Relaxation rate of a birth–death process with stimulated and spontaneous emission

A count n = 0, 1, 2, … rises by one at rate b(n) = 6(n + 1) (stimulated and spontaneous emission) and falls by one at rate d(n) = 3n + 2n(n − 1) + 0.05n(n − 1)(n − 2) (decay + pairwise competition + three-body loss). Bound the generator's gap Δ, with no cut-off on n.

Bounds are rounded outwards (lower ones down, upper ones up), and the constant B in Hardy's inequality is rounded up. Percentages come from the printed bounds.

For any observable f, the differences f(n+1) − f(n) decay under a tridiagonal matrix whose row n is −d(n), a(n) = b(n) + d(n+1), −b(n+1). Constants drop out, so its lowest level is Δ. A positive trial vector with successive ratios v(n) gives Chen's Barta-type bound Δ ≥ inf κ(n), κ = a(n) − d(n)/v(n−1) − b(n+1)v(n).
With v = 1, κ = 0.15n² + 3.85n − 3, and runs −3, 1, 5.3, 9.9, 14.8, 20, …. Its least value is at n = 0, and gives no bound.

From π(n+1)/π(n) = b(n)/d(n+1), the equilibrium π runs 0.101, 0.203, 0.244, 0.206, 0.133, 0.069, 0.029, 0.011, 0.0034, …, with median 2. Hardy's inequality gives Δ ≥ 1/(4B), where B is the largest product of a tail's probability and the resistance Σ1/(πb) between it and the median. From the unrounded π, the largest on each side are 0.1015 × 2.053 for n ≤ 0 and 0.2462 × 0.4305 for n ≥ 4. So Δ ≥ 1/(4 × 0.209) ≥ 1.19.

To force κ ≥ x, take p(n) = b(n+1)v(n) from the pivots p(n) = a(n) − x − b(n)d(n)/p(n−1):
n | b | d | a | p at x = 4.7, rounded down | at 4.9, up
0 | 6 | 0 | 9 | 4.3 | 4.1
1 | 12 | 3 | 22 | 8.92 | 8.32
2 | 18 | 10 | 39.3 | 14.4 | 12.8
3 | 24 | 21.3 | 61.2 | 21 | 16.4
4 | 30 | 37.2 | 88 | 30.1 | 15.1
5 | 36 | 58 | 120 | 45.9 | −23.1
6 | 42 | 84 | 157.5 | – | –
As p(5) ≥ b(6), continue with v = 1. Then κ(6 + j) − 4.7 ≥ 0.15j² + 5.65j + 20.8 ≥ 0, so Δ ≥ 4.7. The pivot −23.1 shows that a finite block has a level at or below 4.9, so Δ ≤ 4.9.

The same two tests, with x optimized:
pivots kept | tail v | Δ ≥ | Δ ≤ | width over the best upper bound | seconds
2 | 1 | none | 6.66 | – | 0.04
3 | 1 | 2.46 | 5.71 | 68% | 0.04
5 | 1 | 4.56 | 4.99 | 9.0% | 0.04
7 | 1 | 4.780 | 4.820 | 0.83% | 0.04
9 | 1 | 4.79460 | 4.7971 | 0.052% | 0.04
10 | 1 | 4.79515 | 4.79567 | 0.011% | 0.04
12 | 1 | 4.79527 | 4.79530 | <0.001% | 0.04

So 4.79527 ≤ Δ ≤ 4.79530, a width of under 0.001% of the upper bound. Hardy reaches 25% of that bound. The test function n has ⟨b⟩/Var n ≈ 20.83/2.666, about 1.63 times that bound (uncertified).